Two-electron density-matrix bounds for singlet NiSi at 2.4 Å, (14e, 10o)

The bond is stretched from 2.02 to 2.4 Å. H is the Coulomb Hamiltonian of 14 electrons in the 10 natural orbitals of a ¹A₁ CASSCF/cc-pVDZ solution, with 14 inner orbitals (8 a₁, 3 b₁, 3 b₂) kept full. This finite model is defined by its integrals in double precision, and its lower bounds say nothing about the continuum.

Orbitals (C2v labels; main atomic weights):
1 (a₁): Si 3sσ
2 (a₁): Ni 3dσ
3 (a₁), 4 (a₂): Ni 3dδ
5 (a₁): σ; Ni 4s 46%, Si 3p 45%
6 (b₁), 7 (b₂): π; Ni 3d 68%, Si 3p 31%
8 (b₁), 9 (b₂): π*; Si 3p 64%, Ni 3d 31%
10 (a₁): σ*; Si 3p 49%, Ni 4s 38%, non-valence 12%

The determinant Φ with occupations |2222222000⟩ lies at −1795.3887 hartree. E is H's lowest singlet eigenvalue, in millihartree (mEh) from there, and −E will be called the correlation energy. How closely does each positivity condition bound E, and what does it forbid?

Energy bounds are rounded outwards (lower ones down, upper ones up). The gaps and percentages that follow come from the printed numbers, and are rounded down where marked ≥.

⟨H⟩ is linear in the one- and two-electron density matrices (the moments), so its minimum under conditions that every state obeys is a lower bound, here certified in interval arithmetic. The minimizing moments are called the optimum. With annihilators a, occupations n = a†a and their total N, ⟨B†B⟩ ≥ 0 for any linear combination B of monomials aa (D), a†a† (Q) or a†a (G). For aaa (T1) or a†aa (T2), the three-electron terms cancel in ⟨B†B + BB†⟩ ≥ 0. The moments are spin-invariant, and obey the sum rules ⟨X(N − 14)⟩ = ⟨XS_z⟩ = 0 for X = 1 or a†a. So the 14 electrons form 28 singlet and 63 triplet pairs, and the 6 holes 6 and 9. The 755 distinct moments fill blocks of these sizes.
operators | A₁ | A₂ | B₁ | B₂
D, Q, spin 0 | 22 | 9 | 12 | 12
D, Q, spin 1 | 12 | 9 | 12 | 12
G, spin 0 | 34 | 18 | 24 | 24
G, spin 1 | 34 | 18 | 24 | 24
T1, spin 1/2 | 93 | 73 | 82 | 82
T1, spin 3/2 | 24 | 32 | 32 | 32
T2, spin 1/2 | 284 | 220 | 248 | 248
T2, spin 3/2 | 117 | 105 | 114 | 114

H couples Φ by V = 369 mEh to a function with occupations |2222211110⟩ that lies Δ = 602 above it, so those two alone reach about Δ/2 − √(V² + Δ²/4) = −175. Full CI (1,308 ¹A₁ functions) gives a state Ψ with the leading weights |2222222000⟩ 0.394, |2222211110⟩ 0.106, |2222202200⟩ 0.104, |2222220020⟩ 0.104, |2222200220⟩ 0.048, |2211222110⟩ 0.035 and occupations 1.994, 1.977, 1.917, 1.917, 1.817, 1.446, 1.446, 0.637, 0.637, 0.212. With such a weight, Φ may lie well above the Hartree–Fock determinant, which would make relative gaps look smaller. Another singlet lies only about 16 mEh higher, so an optimum may resemble a mixture of states more than Ψ. Ψ proves E ≤ −373.60 and is numerically exact, so a lower bound's gap to that is its own slack. Among cheaper upper bounds, CISD (76 functions) gives −289, CISDT (310 functions) gives −301 and CISDTQ (793 functions) gives −362.8.

In the ladder, Pauli caps each spin orbital at one electron. An eigenvalue is the least value of a condition's mean square over B with coefficients of norm 1, and the last column has those below −10⁻⁵ of the next two conditions, at each optimum.
conditions | E ≥ | gap | gap over −E | seconds | eigenvalues
D | −18899 | 18525.4 | 4959% | 0.4 | Q −6.0, G −30
D+Pauli | −16260 | 15886.4 | 4252% | 0.4 | Q −1.0, G −12
DQ | −2290 | 1916.4 | 513% | 0.5 | G −1.8, T1 −0.50
DG | −526.6 | 153.0 | 41% | 0.7 | Q −0.64, T1 −0.54
DQG | −400.0 | 26.4 | 7.1% | 0.8 | T1 −0.026, T2 −0.054
DQG+T1 | −396.5 | 22.9 | 6.1% | 2.2 | T2 −0.041
DQG+T2 | −384.53 | 10.93 | 2.9% | 14 | T1 −0.0027
DQG+T1+T2 | −384.48 | 10.88 | 2.9% | 18 | –

D alone lets orbital 1 [Si 3sσ] hold 4.98 electrons, and Pauli closes 14% of the D gap.

The D+Pauli optimum violates Q, for example on orbitals 8, 9 [π*]. For B = a†₈↑a†₉↑, B†B = (1−n₈↑)(1−n₉↑) = 1 − n₈↑ − n₉↑ + n₈↑n₉↑ has the mean 0.475 in Ψ, but −1.000 in that optimum. In all, Q closes 88% of the D+Pauli gap. Imposing this inequality alone gains next to nothing. All of Q on these 2 orbitals gives E ≥ −16244, or 0.1% of the gain from Q.

The DQ optimum violates G, for example on orbitals 6, 7 [π] and 8, 9 [π*]. Take B₁ = a†₆↑a₇↑ and B₂ = a†₈↓a₉↓.
rounded mean of | Ψ | DQ
B₁†B₁ = (1−n₆↑)n₇↑ = n₇↑ − n₆↑n₇↑ | 0.200 | −0.100
B₂†B₂ = (1−n₈↓)n₉↓ = n₉↓ − n₈↓n₉↓ | 0.206 | −0.104
B₁†B₂ = a†₇↑a₆↑a†₈↓a₉↓ = a†₇↑a†₈↓a₉↓a₆↑ | −0.139 | −0.577
The last column's −0.104 for B₂ is already impossible, and the cross term makes it worse. For B = B₁ + B₂, ⟨B†B⟩ = −0.100 − 0.104 − 2×0.577 = −1.358, against 0.128 in Ψ. In all, G closes 99% of the DQ gap. Imposing this 2×2 block alone gains next to nothing. All of G on these 4 orbitals gives E ≥ −2271, or 1.0% of the gain from G.

The DG optimum violates Q, for example on orbital 4 [Ni 3dδ]. For B = a†₄↑a†₄↓, B†B = (1−n₄↑)(1−n₄↓) = 1 − n₄↑ − n₄↓ + n₄↑n₄↓ has the rounded mean 0.000 in Ψ, but −0.109 in that optimum. In all, Q closes 83% of the DG gap. Imposing this inequality alone gives E ≥ −523.2, or 2.7% of the gain from Q.

The DQG optimum violates T1, for example on orbitals 6 [π] and 8 [π*]. Take B₁ = a₈↑a₆↓a₆↑ and B₂ = a₈↓a₈↑a₆↑ (braces are anticommutators).
rounded mean of | Ψ | DQG
{B₁†, B₁} = n₆↑n₆↓n₈↑ + (1−n₆↑)(1−n₆↓)(1−n₈↑) = 1 − n₆↑ − n₆↓ − n₈↑ + n₆↑n₆↓ + n₆↑n₈↑ + n₆↓n₈↑ | 0.030 | 0.037
{B₂†, B₂} = n₆↑n₈↑n₈↓ + (1−n₆↑)(1−n₈↑)(1−n₈↓) | 0.014 | 0.010
{B₁†, B₂} = −[n₆↑n₈↑ − (1−n₆↑)(1−n₈↑)]a†₆↓a₈↓ = (1 − n₆↑ − n₈↑)a†₆↓a₈↓ | −0.019 | −0.027
In the last column the cross term's size exceeds the Cauchy–Schwarz limit √(0.037×0.010) = 0.019. For B = B₁ + 2B₂, ⟨B†B + BB†⟩ = 0.037 + 4×0.010 − 4×0.027 = −0.031, against 0.010 in Ψ. In all, T1 closes 13% of the DQG gap. Imposing this 2×2 block alone gains next to nothing. All of T1 on these 2 orbitals gains next to nothing.

The DQG optimum violates T2, for example on orbitals 6, 7 [π] and 8, 9 [π*]. Take B₁ = a†₈↓a₉↓a₉↑ and B₂ = a†₆↓a₉↑a₇↓.
rounded mean of | Ψ | DQG
{B₁†, B₁} = (1−n₈↓)n₉↑n₉↓ + n₈↓(1−n₉↑)(1−n₉↓) = n₈↓ − n₈↓n₉↑ − n₈↓n₉↓ + n₉↑n₉↓ | 0.260 | 0.318
{B₂†, B₂} = (1−n₆↓)n₇↓n₉↑ + n₆↓(1−n₇↓)(1−n₉↑) | 0.058 | 0.071
{B₁†, B₂} = −[n₉↑ + (1−n₉↑)]a†₆↓a†₉↓a₈↓a₇↓ = −a†₆↓a†₉↓a₈↓a₇↓ | 0.108 | 0.159
In the last column the cross term's size exceeds the Cauchy–Schwarz limit √(0.318×0.071) = 0.150. For B = B₁ − 2B₂, ⟨B†B + BB†⟩ = 0.318 + 4×0.071 − 4×0.159 = −0.034, against 0.060 in Ψ. In all, T2 closes 59% of the DQG gap. Imposing this 2×2 block alone gains next to nothing. All of T2 on these 4 orbitals gives E ≥ −399.2, or 5.2% of the gain from T2.

The DQG+T1 optimum violates T2, for example on orbitals 1 [Si 3sσ] and 10 [σ*]. Take B₁ = n₁↑a₁₀↑, B₂ = n₁↓a₁₀↑ and B₃ = a†₁↓a₁₀↓a₁↑.
rounded mean of | Ψ | DQG+T1
{B₁†, B₁} = n₁↑n₁₀↑ + n₁↑(1−n₁₀↑) = n₁↑ | 0.9971 | 0.9884
{B₂†, B₂} = n₁↓n₁₀↑ + n₁↓(1−n₁₀↑) | 0.9971 | 0.9884
{B₃†, B₃} = n₁↑(1−n₁↓)n₁₀↓ + (1−n₁↑)n₁↓(1−n₁₀↓) | 0.0008 | −0.0001
{B₁†, B₂} = n₁↑n₁↓n₁₀↑ + n₁↑n₁↓(1−n₁₀↑) = n₁↑n₁↓ | 0.9963 | 0.9870
{B₁†, B₃} = −a†₁↓a₁₀↓a₁↑a†₁↑a†₁₀↑a₁↑ = a†₁↓a†₁₀↑a₁₀↓a₁↑ | 0.0000 | 0.0016
{B₂†, B₃} = −a†₁↓a†₁₀↑a₁↓a†₁↓a₁₀↓a₁↑ = −a†₁↓a†₁₀↑a₁₀↓a₁↑ | 0.0000 | −0.0016
The last column's −0.0001 for B₃ is already impossible, and the cross terms make it worse. For B = B₁ − B₂ − 2B₃, ⟨B†B + BB†⟩ = 0.9884 + 0.9884 − 4×0.0001 − 2×0.9870 − 4×0.0016 − 4×0.0016 = −0.0104, against 0.0048 in Ψ. In all, T2 closes 52% of the DQG+T1 gap. Imposing this 3×3 block alone gains next to nothing. All of T2 on these 2 orbitals gains next to nothing.

The optima's moments, here and above, are uncertified. In this selection, n with no arrow counts both spins, and S is an orbital's spin.
rounded mean of | Ψ | DQG+T1+T2 | DQG+T1 | DQG | DQ
n₁ | 1.994 | 1.990 | 1.977 | 1.980 | 1.754
n₂ | 1.977 | 1.965 | 1.935 | 1.916 | 1.308
n₃, n₄ | 1.917 | 1.920 | 1.907 | 1.881 | 1.871
n₅ | 1.817 | 1.812 | 1.814 | 1.809 | 1.606
n₆, n₇ | 1.446 | 1.481 | 1.524 | 1.548 | 1.015
n₈, n₉ | 0.637 | 0.607 | 0.587 | 0.596 | 0.986
n₁₀ | 0.212 | 0.217 | 0.237 | 0.245 | 1.587
a†₈↑a†₈↓a₆↓a₆↑ | −0.313 | −0.294 | −0.289 | −0.280 | −0.035
a†₁₀↑a†₁₀↓a₅↓a₅↑ | −0.231 | −0.231 | −0.231 | −0.262 | −0.006
a†₁₀↑a†₁₀↓a₁↓a₁↑ | −0.032 | −0.031 | −0.057 | −0.052 | 0.008
S₆·S₇ | −0.073 | −0.063 | −0.098 | −0.091 | 0.416
S₈·S₉ | −0.065 | −0.057 | −0.099 | −0.108 | 0.421

So −384.48 ≤ E ≤ −373.60. CISD provably holds at least 289/400.0 ≥ 72.2% of the correlation energy by DQG, and 289/384.48 ≥ 75.1% by DQG+T1+T2.